Second-order bounds on the dipole moment μ_z of H₂BCN

H₂BCN is planar (yz), with B–C–N in that order along the twofold axis z. It has B–H = 1.20 Å, B–C = 1.53 Å, C–N = 1.16 Å and ∠HBC = 119°. Ĥ is the Coulomb Hamiltonian of 8 electrons (12 more are frozen) in 9 orbitals: 1b₂² 7a₁² 1b₁² 2b₂² of Hartree–Fock (RHF) in cc-pVDZ, and the lowest 5 of the 7 virtual combinations closest to the STO-3G space. Its rounded integrals define a finite-basis problem, not the continuum one. Energies are in Eh, with totals counted from E(RHF) = −118.152 Eh. The Fock levels are 1b₂ −0.563 (40% on B), 7a₁ −0.561 (64% on N), 1b₁ −0.487 (50% on C), 2b₂ −0.469 (48% on N), 2b₁ 0.110 (74% on B), 3b₂ 0.286 (49% on C), 3b₁ 0.383 (45% on C), 8a₁ 0.545 (50% on B) and 9a₁ 0.606 (53% on B). Percentages are uncertified weights of orbitals on sets of like atoms and, below, of vectors in excitations i → a of the RHF determinant (only the largest are listed).

ψ is the lowest of 1386 ¹A₁ states (in C₂v), and A is the dipole moment μ_z, Σqz over all charges q, about the centre of nuclear charge (in D). Operators are projected on these states. Enclose ⟨A⟩ in ψ with a width quadratic in the error of the trial states φ: the normalized Møller–Plesset wavefunctions through a given order. A sharp floor under the second level may be used. Bounds are rounded outwards. Widths are taken from the printed bounds; other table entries, intermediate steps and diagnostics use unrounded values.

As exceptions, shares of the width and ratios quoted in the text come from the printed numbers. The bound s on the sine of φ's angle to ψ is rounded up.

The one-electron matrix of A has the rounded eigenvalues −6.46, −6.2, −3.93, −0.92, −0.33, 3.15, 6.52, 8.22, 8.95, and the frozen electrons add 2.41. Filling the unrounded ones from either end with 4 pairs gives A₋ = −32.7 ≤ A ≤ A₊ = 56.2. The second ¹A₁ level (71% 1b₁ → 2b₁), rounded down, is β = 0.256. A verified Cholesky factorization of Ĥ − β plus a rank-one term proves that only ψ lies below it (this step needs the whole matrix, and is not timed below). Let E and a be the means in φ, r = (Ĥ − E)φ, σ = ‖r‖ and f = (A − a)φ. By Temple and Eckart, the sine of φ's angle to ψ is at most s = σ/√(σ² + (β − E)²).

For x ⊥ φ, subtracting [Ĥ, |x⟩⟨φ| − |φ⟩⟨x|] from A leaves ⟨A⟩ unchanged since ψ is an eigenstate (the hypervirial theorem). In φ, the mean becomes a′ = a − 2⟨r, x⟩ and the spread ρ = ‖f − Kx‖, where K is Ĥ − E projected off φ. Splitting ψ along and across φ then puts ⟨A⟩ between a′ ∓ 2sρ + s²(A∓ − a′ ∓ 2σ‖x‖), and solving Kx ≈ f removes the term linear in s.

Order 4 has E = −0.0836 and σ = 0.009125, so s = 0.009125/√(0.009125² + 0.3396²) ≈ 0.0269. It has a = −2.7115, ‖f‖ = 5.792 and ⟨r, f⟩ = −0.00303. On f, K has mean 0.70039 and root mean square 0.72682, so the best multiple is x = (0.70039/0.72682²) f = 1.33 f, with ρ = 5.792×√(1 − (0.70039/0.72682)²) ≈ 1.55. With x minimizing ρ among m vectors f, Kf, …:
m | ms | ρ | ‖x‖ | a′ | 2sρ | lower | upper
0 | – | 5.79 | 0 | −2.7115 | 0.311 | −3.05 | −2.35
1 | 10 | 1.55 | 7.68 | −2.7034 | 0.0831 | −2.81 | −2.57
2 | 34 | 0.947 | 8.40 | −2.7021 | 0.0509 | −2.78 | −2.60
4 | 61 | 0.451 | 8.98 | −2.7028 | 0.0242 | −2.75 | −2.63
8 | 90 | 0.104 | 9.27 | −2.7031 | 0.00560 | −2.731 | −2.654
16 | 140 | 0.00332 | 9.31 | −2.7034 | 0.000178 | −2.726 | −2.660
32 | 200 | 5.73×10⁻⁷ | 9.31 | −2.7034 | 3.08×10⁻⁸ | −2.726 | −2.660

At m = 16 the bounds are −2.7034 − 0.000178 − 0.000721×(30.00 + 0.17) and −2.7034 + 0.000178 + 0.000721×(58.90 + 0.17). The two terms in ρ are then 0.54% of the width, against 89% at m = 0. The last x is 46% 1b₁ → 2b₁, 29% 2b₂ → 3b₂ and 10% 7a₁ → 8a₁, and its largest contributions to a′ − a are −0.0049 (1b₁ → 2b₁), 0.0044 (2b₂ → 3b₂) and 0.0022 (1b₁² → 2b₁²).

Diagonalization gives −2.70320, from which these errors are counted. Each row uses the first m within 15% of its best width, and the last column divides its width by 0.222, the distance from RHF's −2.925 to the uncertified true −2.703 (A₋ or A₊ marks a bound no better than that):
φ | dimension | σ | s | error of a | of the last a′ | width at m = 0 | m used | lower | upper | relative width
RHF | 1 | 0.333 | 0.794 | −0.22 | −0.064 | 79 | 1 | −31 | 44 | 340
order 1 | 68 | 0.0972 | 0.281 | −0.13 | −0.013 | 15 | 4 | −5.6 | 2.5 | 36
order 2 | 726 | 0.0447 | 0.131 | −0.0014 | −0.0041 | 4.7 | 8 | −3.3 | −1.6 | 7.7
order 3 | 1339 | 0.0196 | 0.0576 | −0.017 | −0.00093 | 1.7 | 8 | −2.82 | −2.49 | 1.5
order 4 | 1386 | 0.00913 | 0.0269 | −0.0083 | −0.00024 | 0.70 | 16 | −2.726 | −2.660 | 0.30
order 6 | 1386 | 0.00229 | 0.00676 | −0.0019 | −1.6×10⁻⁵ | 0.17 | 16 | −2.7047 | −2.7004 | 0.019
order 8 | 1386 | 0.000611 | 0.00180 | −0.00045 | −1.1×10⁻⁶ | 0.043 | 16 | −2.70331 | −2.70300 | 0.0014

From order 1 to order 8, s falls 160-fold, the plain width 350-fold and the corrected one 26000-fold. The RHF value, −2.924611, is first excluded by order 3, and order 8 proves that correlation in this space raises ⟨A⟩ by 0.22130 to 0.22162 D. ⟨A⟩ is negative, as order 2 is the first to prove. Of the uncertified shift, 0.222, changes of occupation (chiefly 1b₁ −0.066, 2b₂ −0.047, 2b₁ +0.030, 3b₂ +0.058 and 3b₁ +0.038) supply 0.219. The other 0.003 is off-diagonal, A_pq times the density matrix, with its largest terms from 2b₁–3b₁ (2×4.54×(−0.0323) ≈ −0.29), 2b₂–3b₂ (2×3.26×0.0326 ≈ 0.21) and 1b₂–2b₂ (2×5.00×0.0197 ≈ 0.20).

Changing C–N from 1.16 Å, with new orbitals, order 8 gives:
C–N | RHF | range | s | m | ρ | a′ | lower | upper
1.00 Å | −2.83 | [−29.7, 58.3] | 0.0012 | 16 | 0.0018 | −2.64909 | −2.64914 | −2.64900
1.40 Å | −2.81 | [−37.6, 54.7] | 0.0085 | 16 | 0.0042 | −2.5984 | −2.6010 | −2.5942
1.60 Å | −2 | [−42.9, 54.4] | 0.12 | 4 | 0.43 | −2.2 | −3.0 | −1.3
1.90 Å | −0.48 | [−49, 58] | 0.81 | 1 | 3.8 | −2 | −41 | 45